Heat-bath dynamics of a lattice gas with excluded distances

Each site of an infinite chain is empty (0) or holds a particle (1). There may be no pair of particles at distance 2. A configuration's weight has a factor 6 for each particle and 3 for each pair of particles at distance 1. At rate 1 each site is redrawn given all the others. Bound the generator's gap Δ in equilibrium.

All bounds are rounded outwards (lower ones down, upper ones up). The percentage width comes from the printed bounds, as does the factor after “at least”, which is rounded down.

Minus the generator is H = Σhᵢ, with projectors hᵢ = 1 − (conditional average over site i). In each context, with a dot for that site, the odds of 0:1 are
1:6 in 00·00
1:18 in 00·10 01·00
Elsewhere its value is forced.
The moves connect all fillings of 3 or more sites, so only constants are invariant.

Path coupling gives Δ ≥ κ if a one-site difference between two copies always heals faster, by κ, than it spreads. It spreads to a neighbour at the difference of that neighbour's two flip rates. The worst contexts, one for each net rate:
context | healing rate | spreading rates at offsets −2,−1,1,2 | net
1000·0001 | 1 | 0, 12/133, 12/133, 0 | 109/133
0000·0011 | 1 | 6/7, 12/133, 0, 0 | 1/19
0000·0001 | 1 | 6/7, 12/133, 12/133, 0 | −5/133
0000·0000 | 1 | 6/7, 12/133, 12/133, 6/7 | −17/19
0001·0010 | 1 | 18/19, 12/133, 0, 18/19 | −131/133
So it fails.

On 2 free sites (in parentheses) between fixed ones, the nonzero blocks of H are
00(00,01,10,11)00: [[228,−114,−114,0], [−19,145,0,−126], [−19,0,145,−126], [0,−7,−7,14]]/133, eigenvalues 0, 121/133, 145/133, 2
00(00,10)01 (and 5 more with this spectrum): [[6,−6], [−1,1]]/7, eigenvalues 0, 1

On 3 free sites, the nonzero blocks of H are
00(000,001,010,011,100,110)00: [[342,−114,−114,0,−114,0], [−19,145,0,−126,0,0], [−19,0,271,−126,0,−126], [0,−7,−7,14,0,0], [−19,0,0,0,145,−126], [0,0,−7,0,−7,14]]/133, eigenvalues 0, 0.0570, 0.991, 1.14, 1.94, …
00(000,010,100,110)01 (and 1 more with this spectrum): [[228,−114,−114,0], [−19,145,0,−126], [−19,0,145,−126], [0,−7,−7,14]]/133, eigenvalues 0, 121/133, 145/133, 2
00(000,001,100)10 (and 1 more with this spectrum): [[240,−126,−114], [−7,7,0], [−19,0,19]]/133, characteristic polynomial x(133x² − 266x + 25), eigenvalues 0, 0.0989, 1.90
00(000,100)11 (and 6 more with this spectrum): [[6,−6], [−1,1]]/7, eigenvalues 0, 1
01(000,001,100)10: [[36,−18,−18], [−1,1,0], [−1,0,1]]/19, eigenvalues 0, 1/19, 37/19

The transfer matrix on 00, 01, 10, 11 is [[1,6,0,0], [0,0,1,18], [1,0,0,0], [0,0,1,0]]. From x⁴ − x³ − 6x − 108 = 0 its top eigenvalue is 3.657, with left vector (1, 1.641, 2.657, 8.076) and right (1, 0.4428, 0.2735, 0.07478). Unrounded, these give P(000) = 0.0895, P(001) = 0.2377, P(010) = 0.0401, P(011) = 0.1975, P(100) = 0.2377, P(110) = 0.1975.

Upper bounds. A test function Σₓe^(ikx)uₓ gives Δ ≤ f/S, its Dirichlet form over its variance, per site. Below, [w] is 1 where the string w occurs and 0 elsewhere. For u = [0] at k = π/2, f sums probability × rate × |change|² over one direction of each move that contributes: (1→0)1 0.1975 × 1/19 × 1; 0(1→0)0 0.04013 × 1/7 × 1; 1(1→0) 0.1975 × 1/19 × 1. S is the Fourier sum of the covariances at all distances, and both come from unrounded values. The best few distinct bounds from each length of string, with k the best multiple of π/2 or π/3 for each u:
u | mean | covariance at distance 0, 1, … | k | S | f | Δ ≤
[0] | 0.565 | 0.246, 0.00813, −0.189 | π/2 | 1.79 | 0.0265 | 0.0149
[01] | 0.238 | 0.181, −0.0565, −0.0565 | π/2 | 0.920 | 0.0265 | 0.0289
[11] | 0.198 | 0.159, −0.0390, −0.0390 | π/2 | 0.724 | 0.0208 | 0.0288
[001] | 0.238 | 0.181, −0.0565, −0.0565 | π/2 | 0.920 | 0.0265 | 0.0289
[011] | 0.198 | 0.159, −0.0390, −0.0390 | π/2 | 0.724 | 0.0208 | 0.0288
[0011] | 0.198 | 0.159, −0.0390, −0.0390, −0.0390 | π/2 | 0.724 | 0.0208 | 0.0288
Optimizing u on 3, 4, 5, 7, 9 sites (2, 3, 6, 15, 40 parameters, 0.1 s) gives Δ ≤ 0.0147, 0.0146, 0.00724, 0.00717, 0.00713 at k = π/2.

Lower bounds. Let εₘ be the least nonzero level of m consecutive terms with the worst fixed boundary. Terms more than 2 apart commute, so their products are ≥ 0, and ‖h‖ ≤ 1. Squaring the block and adding its translates, as Knabe did, then gives Δ ≥ (mεₘ − 2²)/(m − 2), which no length below makes positive. More flexibly, a semidefinite program makes Σᵢⱼhᵢhⱼ/(m − |i − j|) − γΣhᵢ/m + Y⊗1 − 1⊗Y ≥ 0 on the block, where Y acts on the excited states of m − 1 terms, within each class of strings that they connect. Over all translates Y cancels and only distant products are missing, so H² ≥ γH and Δ ≥ γ.
m | largest matrix | εₘ ≥ | that boundary | unknowns in Y | γ | seconds
3 | 6 | 1/19 | 01…10 | 12 | fails (≈ −0.89) | 0.03
4 | 9 | 0.0537 | 00…00 | 43 | fails (≈ −0.88) | 0.04
5 | 15 | 0.0391 | 00…10 | 130 | fails (≈ −0.12) | 0.07
6 | 25 | 0.0363 | 00…00 | 371 | fails (≈ −0.12) | 0.1
7 | 40 | 0.0304 | 00…00 | 1020 | 0.00112 | 0.9
8 | 64 | 0.0293 | 00…00 | 2754 | 0.00515 | 7
9 | 104 | 0.0239 | 00…00 | 7344 | 0.00565 | 61

What mattered at m = 7. Each version of that inequality is limited by a worst block state (uncertified), whose products at distance 0, 1, … add up to about the best γ, in units of its energy. With Y = 0 it has 22, ≈0, 28, <1, 28, ≈0, 22% of its energy on successive terms, whereas Y forces equal shares.
version | % of its energy in the leading contexts | products by distance | γ
Y = 0 | 00·10: 46.6, 01·00: 46.6, 00·00: 6.8 | 1.000, −0.008, −1.392, 0.001, 0.078, ≈0, ≈0 | none
no products beyond distance 2 | 00·10: 43.4, 01·00: 43.4, 00·00: 13.2 | 1.000, −0.016, −1.386 | none
full | 00·10: 43, 01·00: 43, 00·00: 14 | 1.0000, −0.0157, −1.1751, 0.0022, 0.1894, 0.0002, 0.0001 | 0.00112

So 0.00565 ≤ Δ ≤ 0.00713, a width of 21% of the upper bound. The level ε₉ exceeds Δ by a factor of at least 3.3.